Bosons with frustrated hopping on the breathing kagome lattice at fixed chemical potential: moment bootstrap

Each site of the infinite breathing kagome lattice (up and down triangles share corners) holds any number of bosons, n = b†b. A site has 2 up bonds and 2 down bonds.
H = Σ_up (b_i†b_j + h.c.) + 2 Σ_down (b_i†b_j + h.c.) + 2 Σ n_i(n_i − 1) + Σ n_i.
Bound e, the lowest energy per site over all particle numbers.

Bounds and proved ranges are rounded outwards (lower ends down, upper ends up). Gaps come from the rounded bounds.

For a first lower bound, dropping (b_i + b_j)†(b_i + b_j) ≥ 0 from every bond leaves 2n(n − 1) − 5n on each site. For n = 0, 1, 2, … this convex function starts 0, −5, −6, −3, 4, so e ≥ −6.

Trial states give the upper bounds −0.746 from a mean-field product with ⟨n⟩ = 0.71 and |⟨b⟩| = 0.80; −0.802 from a product of clusters of 3 sites.

The bootstrap works with the moments of a large periodic lattice's ground state, which stays a ground state when averaged over the space group, complex conjugation and the global phase. Let 1 be a neighbour of site 0 across an up bond and 2 be a neighbour across a down bond, and average over the choices. Then
e = ⟨n⟩ + 2⟨b†²b²⟩ + 2⟨b₀†b₁⟩ + 4⟨b₀†b₂⟩.
Minimizing this under constraints that the ground state obeys gives a lower bound. For any operators O, the matrix ⟨O†O′⟩ is positive (positivity), and ⟨[H, O]⟩ = 0 (stationarity). As no O can lower the energy, the matrix G(O, O′) = ½⟨O†[H, O′] + O′†[H, O]⟩ is positive too (stability). For example,
G(b, b) = −⟨n⟩ − 4⟨b†²b²⟩ − 2⟨b₀†b₁⟩ − 4⟨b₀†b₂⟩
G(b†, b†) = 1 + 9⟨n⟩ + 4⟨b†²b²⟩ + 2⟨b₀†b₁⟩ + 4⟨b₀†b₂⟩
G(n, n) = −2⟨b₀†b₁⟩ − 4⟨b₀†b₂⟩
G(b², b²) = −6⟨b†²b²⟩ − 8⟨b†³b³⟩ − 4⟨b₀†²b₀b₁⟩ − 8⟨b₀†²b₀b₂⟩
G(b†b², b†b²) = −5⟨b†²b²⟩ − 13⟨b†³b³⟩ − 4⟨b†⁴b⁴⟩ − 4⟨b₀†²b₀b₁⟩ − 8⟨b₀†²b₀b₂⟩ − 2⟨b₀†³b₀²b₁⟩ − 4⟨b₀†³b₀²b₂⟩
G(b†², b†²) = 12 + 72⟨n⟩ + 54⟨b†²b²⟩ + 8⟨b†³b³⟩ + 8⟨b₀†b₁⟩ + 16⟨b₀†b₂⟩ + 4⟨b₀†²b₀b₁⟩ + 8⟨b₀†²b₀b₂⟩
G(b, b†b²) = −5⟨b†²b²⟩ − 4⟨b†³b³⟩ − 2⟨b₀†²b₀b₁⟩ − 4⟨b₀†²b₀b₂⟩

The first rung is positivity for the operators 1, b₀², b₀³, and b, b† and n on site 0 and its 4 neighbours. Later rungs add stationarity and stability, which grow with the moments in use, and these groups of operators with their adjoints (not counting any that the first rung has):
hops (8 operators): b_i†b_j, n_j on bonds at site 0
far (44 operators): b within three steps
two-step (28 operators): b_i†b_k for two-step paths that contain site 0, other than the hops
cubics (42 operators): b_i, n_i b_i, n_i b_j, b_i†b_j² on the hops' bonds
pairs (17 operators): b_i², b_i b_j there
quartics (25 operators): b_i†²b_i², b_i†²b_i b_j, n_i n_j there
integers: ⟨O†(n₀ − m)(n₀ − m − 1)O′⟩ is positive, for m = 0…3 and O of degree 2 or less
Each dual certificate is checked in interval arithmetic. Its residual is controlled by a priori bounds ⟨b†ᵏbᵏ⟩ ≤ 2.3, 3.4, 6.6, 14, … for k = 1, 2, …, which follow from G(bᵏ, bᵏ) ≥ 0.

Each row keeps the earlier constraints. Where there was a choice, the first column shows the gap that each candidate would leave, and the best was taken. Gaps to −0.802 are relative to the size of the best trial state's hopping energy, which is 1.99.
gap if added | added | moments | largest matrix | e ≥ | gap | seconds (other candidates excluded)
– | first rung | 11 | 6 | −2.001 | 60% | 0.03
– | stationarity and stability | 22 | 6 | −2.001 | 60% | 0.04
hops 29%, far 60%, two-step 45%, cubics 30%, pairs 60%, quartics 60%, integers 60% | hops | 114 | 14 | −1.384 | 29% | 0.06
far 29%, two-step 22%, cubics 24%, pairs 28%, quartics 23%, integers 29% | two-step | 232 | 42 | −1.248 | 22% | 0.2
far 22%, cubics 18%, pairs 19%, quartics 17%, integers 22% | quartics | 510 | 67 | −1.132 | 17% | 0.5
far 17%, cubics 14%, pairs 14%, integers 15% | cubics | 842 | 67 | −1.072 | 14% | 2
far 13%, pairs 13%, integers 13% | integers | 864 | 67 | −1.053 | 13% | 2
far 12%, pairs 12% | far | 1563 | 67 | −1.042 | 12% | 8
– | pairs | 1563 | 67 | −1.039 | 12% | 10
The last rung has 215 stationarity equations. Its gap is 20% without stability, 18% without hops, 18%* without quartics, 17% without two-step, 13% without cubics and still 12% without any one of stationarity, far, integers or pairs. An asterisk means that the solver stalled short of the optimum, and the entry is the best that was certified with those constraints or some of them.

Some optimal moments of the first and last rungs follow. They are uncertified, and quantities at an optimum use their unrounded values. Extremizing a moment on the last rung, with the energy held below the best trial state's, proves a range for it. A dash marks a first-rung moment that isn't in e, or a range that wasn't calculated.
moment | first rung | last rung | proved range
⟨n⟩ | 1.00 | 0.85 | 0.51 to 1.06
⟨b†²b²⟩ | 0.00 | 0.20 | 0.03 to 0.37
⟨b₀†b₁⟩ | −0.50 | −0.37 | −0.45 to −0.20
⟨b₀†b₂⟩ | −0.500 | −0.384 | –
⟨n₀n₁⟩ | – | 0.682 | –
⟨b†³b³⟩ | – | 0.060 | –
At the last optimum, G(b, b†b²)² ≤ G(b, b) G(b†b², b†b²) reads 0.163² ≤ 0.648 × 0.704. The bounds leave open whether the density is exactly 1. Maximizing e under the same constraints, with no trial state, gives e ≤ −0.189. In all, −1.039 ≤ e ≤ −0.802. Fitted to the last rung's moments, the operator A ≈ b₀ + 0.86n₀b₀ + 0.43 Σ_up b_j + 0.59 Σ_down b_j − 0.0026n₀ Σ_up b_j + 0.15n₀ Σ_down b_j + 0.24 Σ_up n_j b_j + 0.3 Σ_down n_j b_j has ⟨A†A⟩ = 0.0058 before rounding, against 0.85 for its first term alone, so its square is a nearly tight constraint.

With stationarity, stability, hops, two-step and quartics added, at other chemical potentials:
coefficient of Σ n | e ≥ | trial state's e | ⟨n⟩
0 | −2.06 | −1.68 | 0.63 to 1.37
−1 | −3.25 | −2.84 | 0.88 to 1.64